A bulk exciton with Rashba coupling in both bands

In effective atomic units, H = ½p² + 0.75(σ_xp_y − σ_yp_x) + 0.2(τ_xp_y − τ_yp_x) − 1/r describes the relative motion at zero total momentum, with Pauli matrices σ and τ for the two carriers and no exchange. Enclose E, the lowest level with J_z = L_z + (σ_z + τ_z)/2 = 2 and even parity in z, in the 3D continuum.

Bounds are rounded outwards (lower ones down, upper ones up), and each ε up to which W ≥ 0 is proved is rounded down. Gaps and percentages come from the printed numbers.

Without the attraction, H₀ has the lowest band ½p² − √((0.95p_y)² + (0.95p_x)²). Its minimum is at |p| = 0.95, where the energy is E₀ = −0.95²/2 = −0.45125.

Absorbing the coupling into a matrix gauge field costs at most (0.9025 + 0.9025)/2, so the diamagnetic inequality gives E ≥ −0.5 − 0.9025 = −1.4025. Giving 0.17p² to the attraction puts its lowest level in this sector, n = 2, at −0.125/0.34. Then the band of H₀ − 0.17p² starts at −0.95²/1.32 = −361/528. Together, E ≥ −1.0514. From above, the trial function r e^(−λr) with nℓ, m, spin = 2p, 1, ↑↑ has ⟨H⟩ = 0.5λ² − 0.5λ, and λ = 0.5 gives E ≤ −0.125.

To prove E ≥ ε, show that H − ε has no negative eigenvalue. For a share t of the kinetic energy, write H − ε = [t(p² + λ²)/2 − 1/r] + W. The bracket is diagonal in the Sturmians, which are Coulomb functions with the common exponent λ and ⟨1/r⟩ = 1. Its entries are tλn − 1, with n = radial nodes + ℓ + 1, so only the first few are negative. If W ≥ 0, then W ≥ WP(PWP)⁻¹PW for any projector P (Aronszajn), and with P on a few Sturmians that leaves a finite matrix. For one function φ, with w = ⟨s, Wφ⟩ on each Sturmian s, the determinant changes sign, so that one negative eigenvalue is lifted, if ⟨φ, Wφ⟩ + Σw²/(tλn − 1) < 0. Sturmians left out of a table have w = 0.

Take t = 0.3, λ = 1.3 and ε = −0.9. Then the band of H₀ − 0.15p² starts at −0.95²/1.4 = −361/560. That is at least ε + tλ²/2 = −0.6465, so W ≥ 0. For the single Sturmian φ with nℓ, m, spin = 2p, 1, ↑↑,
  Wφ = [1.82/r + 0.055 + 0.75(σ_xp_y − σ_yp_x) + 0.2(τ_xp_y − τ_yp_x)]φ.
The table has each operator's element between s and φ at λ = 1. By scaling, w is their sum with the weights 0.055/1.3 ≈ 0.042308, 0.75 and 0.2, plus 1.82 for s = φ.
s (nℓ, m, spin) | overlap | σ_xp_y − σ_yp_x | τ_xp_y − τ_yp_x | w | tλn − 1 | w²/(tλn − 1)
2p, 1, ↑↑ | 2 | 0 | 0 | 1.905 | −0.22 | −16.50
3p, 1, ↑↑ | −1 | 0 | 0 | −0.04231 | 0.17 | 0.011
3d, 2, ↑↓ | 0 | 0 | −2 | −0.4000 | 0.17 | 0.9412
3d, 2, ↓↑ | 0 | −2 | 0 | −1.500 | 0.17 | 13.24
The last column and ⟨φ, Wφ⟩ = 1.905 add up to −0.40 < 0. That lifts the bracket's only negative entry, so E ≥ −0.9.

Now P takes all Sturmians with n ≤ N. The upper bound is Rayleigh–Ritz's in the same shells, with its own λ, and both are checked in interval arithmetic.
N | functions | λ | t | lower | upper | gap/binding | seconds, given λ
2 | 1 | 1.3 | 0.3 | −0.90 | −0.12 | 2.7 | 0.009
3 | 4 | 1.3 | 0.25 | −0.819 | −0.55 | 0.92 | 0.01
4 | 9 | 1.3 | 0.226 | −0.777 | −0.698 | 0.27 | 0.009
6 | 25 | 1.3 | 0.21 | −0.7487 | −0.7387 | 0.034 | 0.01
8 | 49 | 1.3 | 0.207 | −0.74452 | −0.74352 | 0.0034 | 0.02
11 | 100 | 1.3 | 0.207 | −0.744108 | −0.744080 | 9.6e-5 | 0.04
15 | 196 | 1.3 | 0.207 | −0.74409703 | −0.74409687 | 5.5e-7 | 0.1
The binding energy obeys 0.29284687 ≤ E₀ − E ≤ 0.29284703, and relative gaps use its lower end. The earlier lower bounds fall short of the best upper one by 225% (diamagnetic inequality), 105% (shared kinetic energy) and 53% (one-function projection).

Perturbation theory from −1/8 adds −1.205 (ℓ = 2) at second order. Its total, −1.330, is below the best lower bound by 200% of the binding energy.

Keeping only the lowest angular momenta, at N = 11 and the same λ, with t searched afresh:
max ℓ | its weight in ψ at N = 15 (uncertified) | lower | upper
1 | 0.2903 | −0.90 | −0.12
2 | 0.4371 | −0.813 | −0.57
3 | 0.2095 | −0.771 | −0.718
4 | 0.0416 | −0.7539 | −0.733
5 | 0.0158 | −0.7470 | −0.7415

At N = 11 and λ = 1.3, a small t leaves more Sturmians with tλn < 1, and a large t makes W ≥ 0 fail sooner:
t | 1/(tλ) | W ≥ 0 is proved up to ε = | lower
0.02 | 38.5 | −0.4774 | none found
0.05 | 15.4 | −0.5173 | none found
0.1 | 7.69 | −0.5859 | −0.74424
0.207 | 3.72 | −0.7440 | −0.744108
0.41 | 1.88 | −1.1113 | −1.112

The best Ritz function's moments (uncertified), with the first trial's in brackets, are ⟨1/r⟩ ≈ 0.417 (0.250), ⟨r⟩ ≈ 2.87 (5.00), ⟨σ_xp_y − σ_yp_x⟩ ≈ −1.13 (0), ⟨τ_xp_y − τ_yp_x⟩ ≈ −1.10 (0), ⟨σ_z⟩ ≈ 0.0735 (1.00) and ⟨σ·τ⟩ ≈ 0.983 (1.00).

Other levels, bounded the same way:
sector | level | lower | upper | level − E ≥ | ≤
J_z = 0, even mirror parity, even in z | 1 | −1.16170 | −1.16166 | −0.41761 | −0.41756
J_z = 0, odd mirror parity, even in z | 1 | −0.75389 | −0.75388 | −0.00980 | −0.00978
J_z = 1, even in z | 1 | −1.04211 | −1.04209 | −0.29802 | −0.29799

Varying a factor on the coupling:
factor | E₀ | binding at least | at most
0.3 | −0.04061 | 0.16472 | 0.16473
0.7 | −0.2211 | 0.24005 | 0.24006
1 | −0.45125 | 0.29284 | 0.29285
1.4 | −0.8845 | 0.35662 | 0.35663